Two electrons in a prolate quantum dot

Two electrons in a trap with frequencies 1.8, 1.8 and 1 have the relative Hamiltonian H = p² + ¼[3.24(x² + y²) + z²] + λ/r on ℝ³, in oscillator units, with λ = 14. E₁ ≤ E₂ ≤ … are its triplet levels that are even in z, with angular momentum 1 about that axis.

Bounds, including ρ, are rounded outwards (lower ones down, upper ones up). Gaps come from the printed numbers.

At λ = 0, the levels (i + ½) + 1.8(j + 1), with i even and j = 1, 3, …, begin with 4.1 at (0, 1), 6.1 at (2, 1), 7.7 at (0, 3), 8.1 at (4, 1), 9.7 at (2, 3), 10.1 at (6, 1), 11.3 at (0, 5), 11.7 at (4, 3), 12.1 at (8, 1) and 13.3 at (2, 5). The tangent 14/r ≥ 21/3.06 − 7r²/3.06³ takes 0.97722 off each squared trap frequency, leaving modes 0.1509 and 1.5043. So E₁ ≥ 9.946 from 6.8627 + 0.5 × 0.1509 + 2 × 1.5043 and E₂ ≥ 10.248 from 6.8627 + 2.5 × 0.1509 + 2 × 1.5043.

Trial functions are rᵏ Y(l, m = 1) exp(−0.325r²), with θ the angle from the z axis and |l| ≤ k ≤ D. H sends rᵏ to [l(l + 1) − k(k + 1)]rᵏ⁻² + λrᵏ⁻¹ + (1.3k + 1.95)rᵏ + (0.3875 − 0.56 cos²θ)rᵏ⁺², and between l = 1, 3 and 5, cos²θ has diagonal 1/5, 7/15, 19/39 and couplings √(8/175) and √(40/693).

Levels rise with λ, and if Eₙ₊₁ ≥ ρ, a state with mean η < ρ and variance σ² proves Eₙ ≥ η − σ²/(ρ − η). So start from E₁₀ ≥ 13.3, and raise λ while the Ritz value of E₉ (D = 28) stays under that.
λ | Ritz values just below η | η − σ²/(ρ − η) | from here on
3.5 | 11.03, 11.30, 12.80, 13.05 | 13.2226 − (6.0×10⁻⁹)/(13.3 − 13.2226) | E₉ ≥ 13.222
3.75 | 9.76, 11.12, 11.39, 12.88 | 13.1542 − (1.3×10⁻⁹)/(13.222 − 13.1542) | E₈ ≥ 13.154
4.5 | 9.71, 10.13, 11.38, 11.66 | 13.1223 − (2.5×10⁻¹¹)/(13.154 − 13.1223) | E₇ ≥ 13.122
8.25 | 9.59, 11.01, 11.81, 12.62 | 13.0433 − (4.1×10⁻¹⁰)/(13.122 − 13.0433) | E₆ ≥ 13.043
9.5 | 9.03, 10.10, 11.43, 12.31 | 13.0067 − (3.1×10⁻¹⁰)/(13.043 − 13.0067) | E₅ ≥ 13.006
11.25 | 9.71, 10.80, 12.02 | 12.9732 − (1.6×10⁻¹¹)/(13.006 − 12.9732) | E₄ ≥ 12.973
13.75 | 10.60, 11.77 | 12.8568 − (4.6×10⁻¹¹)/(12.973 − 12.8568) | E₃ ≥ 12.856

At λ = 14, take ρ = 12.856. On the lowest two Ritz vectors, each negative eigenvalue μ of H − ρ against (H − ρ)² gives one of Lehmann's lower bounds ρ + 1/μ, from E₂ down. E₁'s gap is relative to its Coulomb shift 6.58.
D | functions | E₂ | E₁ | σ² for E₁ | gap | time
4 | 6 | [11.14, 12.61] | [7.24, 11.03] | 0.70 | 58% | 7 ms
6 | 12 | [11.43, 12.10] | [10.48, 10.76] | 0.30 | 4.3% | 8 ms
8 | 20 | [11.66, 11.92] | [10.651, 10.692] | 0.070 | 0.62% | 10 ms
12 | 42 | [11.8579, 11.8669] | [10.68053, 10.68100] | 0.00099 | 0.0071% | 20 ms
16 | 72 | [11.865890, 11.865968] | [10.6809066, 10.6809091] | 5.2×10⁻⁶ | 3.8×10⁻⁵% | 30 ms
24 | 156 | [11.865962922, 11.865962924] | [10.680908699, 10.680908700] | 3.5×10⁻¹¹ | 1.5×10⁻⁸% | 0.10 s
Neither 6.1 nor 10.248 could have served as Temple's ρ for E₁. E₁'s trial state has weights 0.3452, 0.4998, 0.1350, 0.0182, 0.0017, 0.0001 in l = 1, 3, 5, 7, 9, 11, and under 0.0001 in each other l.